An electron around a charged core in a spherical shell with a Robin wall: local-energy bounds

In effective atomic units, H = −½∇² − 1/r acts in the 3D continuum region 3 < r < 6, with ψ = 0 at r = 3 and ∂ψ/∂r = 0.25ψ at r = 6. Bound E, the lowest level with ℓ = 0, from both sides. Levels are counted within that sector.

Bounds, including intermediate ones, are rounded outwards (lower ones down, upper ones up). Gaps and shortfalls come from the printed numbers.

Since −1/r ≥ −1/3, and the lowest level without it is at least −0.04381, E ≥ −0.3772.

Put r = 3 + 3x and write the radial function as f(x)/r. On 0 < x < 1,
  Hf = [−(1 + x)f″ − 6f]/(18 + 18x).
The boundary conditions are f(0) = 0 and f′(1) = (5/4)f(1). If f > 0 inside, E lies between the extremes of the local energy e = Hf/f (Barta). For e to stay finite, f needs f″(0) = 0.

For f = a₀ + a₁x + a₂x² + a₃x³ that means a₀ = 0, a₂ = 0 and 5a₀ + a₁ − 3a₂ − 7a₃ = 0, so f = 7x + x³ = x(7 + x²). Then e = (−8 − x − x²)/(21 + 21x + 3x² + 3x³), which is least at x = 0 and greatest at x = 1, so −8/21 ≤ E ≤ −5/24.

Degree 4 allows:
  f = x(4 − x² + x³) = 4x − x³ + x⁴,
  f′ = 4 − 3x² + 4x³,
  f″ = −6x + 12x²,
  (18 + 18x)·Hf = −18x − 6x² − 6x³ − 6x⁴,
  e = (−3 − x − x² − x³)/(12 + 12x − 3x² + 3x⁴).
Expand both polynomials in x^j(1 − x)^(4 − j):
j | numerator | denominator | ratio
0 | −3 | 12 | −0.2500
1 | −13 | 60 | −0.2167
2 | −22 | 105 | −0.2095
3 | −18 | 78 | −0.2308
4 | −6 | 24 | −0.2500
The denominators are positive, so f has no other zero and e is a weighted mean of the ratios. Rows 0 and 2 prove −0.2500 ≤ E ≤ −0.2095. Subdivision sharpens that to −0.2501 ≤ E ≤ −0.2210, with e least at x = 0.

Degree 8 does better:
  f = x(2166 − 633x² + 1084x³ − 599x⁴ + 256x⁵ − 63x⁶ + 9x⁷) = 2166x − 633x³ + 1084x⁴ − 599x⁵ + 256x⁶ − 63x⁷ + 9x⁸,
  f′ = 2166 − 1899x² + 4336x³ − 2995x⁴ + 1536x⁵ − 441x⁶ + 72x⁷,
  f″ = −3798x + 13008x² − 11980x³ + 7680x⁴ − 2646x⁵ + 504x⁶,
  (18 + 18x)·Hf = −9198x − 9210x² + 2770x³ − 2204x⁴ − 1440x⁵ + 606x⁶ − 126x⁷ − 54x⁸,
  e = (−4599 − 4605x + 1385x² − 1102x³ − 720x⁴ + 303x⁵ − 63x⁶ − 27x⁷)/(19494 + 19494x − 5697x² + 4059x³ + 4365x⁴ − 3087x⁵ + 1737x⁶ − 486x⁷ + 81x⁸).
Expand both polynomials in x^j(1 − x)^(8 − j):
j | numerator | denominator | ratio
0 | −4599 | 19494 | −0.2359187
1 | −41397 | 175446 | −0.2359529
2 | −159622 | 676593 | −0.2359203
3 | −347041 | 1470915 | −0.2359355
4 | −468560 | 1986075 | −0.2359226
5 | −404616 | 1714977 | −0.2359309
6 | −219196 | 929007 | −0.2359466
7 | −68351 | 289710 | −0.2359290
8 | −9428 | 39960 | −0.2359359
Rows 1 and 0, rounded outwards, prove −0.2359530 ≤ E ≤ −0.2359187. Subdivision sharpens that to −0.2359360 ≤ E ≤ −0.2359187, with e least at x = 1.

The next level in the sector is Δ ≈ 1.10 higher. Polynomials fitted to flatten e about a numerical solution's energy, checked exactly, give:
degree | lower | upper | gap/Δ | seconds
5 | −0.2396 | −0.2322 | 0.0067 | 0.006
7 | −0.235958 | −0.235908 | 4.5e-5 | 0.01
9 | −0.23593450 | −0.23593364 | 7.8e-7 | 0.01

At E ≈ −0.2359 the eigenfunction's series begins x − 0.292x³ + 0.5x⁴ − 0.274x⁵, and f/2166 begins x − 0.292x³ + 0.500x⁴ − 0.277x⁵. The printed f of degree 8 has ⟨r⟩ ≈ 5.264, against 5.264 for the eigenfunction (both uncertified). Its bounds are 1.6e-5 Δ apart, while its mean energy agrees with E to 1e-8 Δ. The comparison bound falls short of the best upper bound by 0.13 Δ (potential's minimum).

Local-energy bounds on the same level with ∂ψ/∂r = −σψ at r = 6:
σ | lower | upper
0 | −0.1213 | −0.1212
0.2 | −0.0523 | −0.0522
2 | 0.1852 | 0.1853
∞ (ψ = 0) | 0.3222 | 0.3223
The level crosses zero between σ = 0.2 and 2.